²²Na in the d5/2–s1/2–d3/2 shell model with a surface delta force, spin 2

²²Na is modelled as three protons and three neutrons outside an inert ¹⁶O core, in the finite basis of the orbits 0d5/2, 1s1/2 and 0d3/2 at ε = 0, 0.9 and 5.1 MeV. They interact only through the surface delta force −4πA δ(Ω₁₂), with all radial integrals set to 1 and A = 1.2 MeV for pairs of isospin 0 and 1 MeV for isospin 1. Bound E, the lowest of the 1,084 levels with spin I = 2.

Bounds are rounded outwards (lower ones down, upper ones up). Gaps come from the printed numbers, and each set of other percentages is rounded to sum to 100%, counting any unlisted rest.

Diagonal elements of the interaction V, in MeV:
d5/2–d5/2, J = 0…5: −3.00, −1.95, −0.69, −1.10, −0.29, −1.71
d5/2–s1/2, J = 2, 3: −0.96, −2.40 (T = 0) and −1.20, 0 (T = 1)
d5/2–d3/2, J = 1…4: −4.32, −1.71, −0.89, −1.71 (T = 0) and 0, −0.34, 0, −1.14 (T = 1)
s1/2–s1/2, J = 0, 1: −1.00, −1.20
s1/2–d3/2, J = 1, 2: −2.40, −1.44 (T = 0) and 0, −0.80 (T = 1)
d3/2–d3/2, J = 0…3: −2.00, −1.44, −0.40, −1.44
Between J = 0 pairs in d5/2, s1/2, d3/2, V ≈ [−3.00, −1.73, −2.45; −1.73, −1.00, −1.41; −2.45, −1.41, −2.00].

Average over all determinants of protons (d5/2)³, neutrons (d5/2)³. Pair counts times means of the unrounded V, isospin 0 then 1, are 5.25·(−1.543) + 9.75·(−0.600) for d5/2–d5/2. With Σε = 0, this centroid, taken without regard to spin, is −13.95.

H is the sum over 15 pairs of V + (ε₁ + ε₂)/5, whose lowest eigenvalues, with their (J, T), are at least −6.502 (1, 0), −5.389 (0, 1), −3.867 (3, 0) and −3.271 (2, 0). So E ≥ 15·(−6.502) ≥ −97.53. By Yang's bound one pair state holds at most 6·20/(2·24) = 5/2 pairs, so filling the multiplets gives E ≥ (15/2)·(−6.502) + (15/2)·(−5.389) ≥ −89.19.

Minimizing ⟨H⟩ over two-body density matrices that obey necessary conditions gives a lower bound. Coupled to good angular momentum, the matrix has 63 entries, with ⟨I²⟩ = 6 (which fixes the spin only on average). D, Q and G require ⟨O†O⟩ ≥ 0 for O = aa, a†a† and a†a, and T1 and T2 require ⟨O†O + OO†⟩ ≥ 0 for a†a†a† and a†a†a, in blocks labelled by the rank and isospin of O. Where a row's optimum clearly violates a block not yet imposed, one is named.
conditions | blocks, largest size | E ≥ | gap | violated eigenvalue | time
D | 10, 5 | −75.11 | 348% | G(0, 1): −1.3 | 20 ms
DQ | 20, 5 | −75.11 | 348% | G(0, 1): −1.3 | 40 ms
DG | 22, 8 | −38.79 | 82% | T2(5/2, 1/2): −0.12 | 60 ms
DQG | 32, 8 | −38.79 | 82% | T2(5/2, 1/2): −0.12 | 80 ms
+T1 | 45, 22 | −38.79 | 82% | T2(5/2, 1/2): −0.12 | 0.2 s
+T2 | 60, 66 | −34.01 | 47% | – | 1 s
From above, diagonalization (5,052 states, 0.7 s) gives −27.60. So −34.01 ≤ E ≤ −27.60 MeV, with the lower bound from the +T2 row, whose own certificate isn't printed. Gaps to that upper bound are shares of 13.65 MeV, the trial state's gain below the centroid.

In the trial state, the DQG certificate's squares make up its gap of 11.19 MeV (G 85%, D 15%). Of its 12 G blocks, these matter most. Listed, from unrounded values, are the lowest eigenvalue at the DQ optimum, the MeV lost if the block is dropped, its squares' value in the trial state, and the main transitions in its leading square.
block | eigenvalue | loss | value | transitions
(0, 1) | −1.29 | 5.6 | 1.74 | 48% d5/2→d5/2, 39% d3/2→d3/2, 13% s1/2→s1/2
(1, 0) | −0.32 | 3.6 | 0.42 | 43% d3/2→d5/2, 31% d3/2→d3/2, 14% s1/2→s1/2
(1, 1) | −0.29 | 1.7 | 2.02 | 41% d3/2→d5/2, 24% d5/2→d5/2, 14% s1/2→s1/2
(2, 1) | −0.82 | 0.96 | 1.38 | 34% d3/2→s1/2, 21% s1/2→d5/2, 20% d3/2→d5/2
(3, 0) | −0.49 | 0.74 | 1.20 | 48% d3/2→d5/2, 26% d3/2→d3/2, 10% d5/2→d3/2
(2, 0) | −0.82 | 0.71 | 0.97 | 57% d3/2→s1/2, 18% d3/2→d5/2, 15% s1/2→d3/2
(3, 1) | −0.08 | 0.45 | 1.77 | 30% d5/2→s1/2, 30% d5/2→d5/2, 20% s1/2→d5/2

The orbits' occupations (uncertified), and the number of pairs in the fullest J = 0 isotriplet:
optimum | d5/2 | s1/2 | d3/2 | pairs
DQ | 3.54 | 1.29 | 1.17 | <0.001
DQG | 3.53 | 1.46 | 1.01 | 1.72
+T1 | 3.53 | 1.46 | 1.01 | 1.72
+T2 | 3.85 | 1.36 | 0.79 | 1.46
diagonalization | 4.17 | 1.26 | 0.57 | 1.28

With ⟨H⟩ ≤ −27.6 added, the last rung proves that the lowest state has, on average, 1.77 to 5.71 nucleons in d5/2, 0.03 to 3.23 in s1/2 and 0.00 to 2.51 in d3/2. So d5/2 holds at least 0.29 fewer than the 6 of simple filling.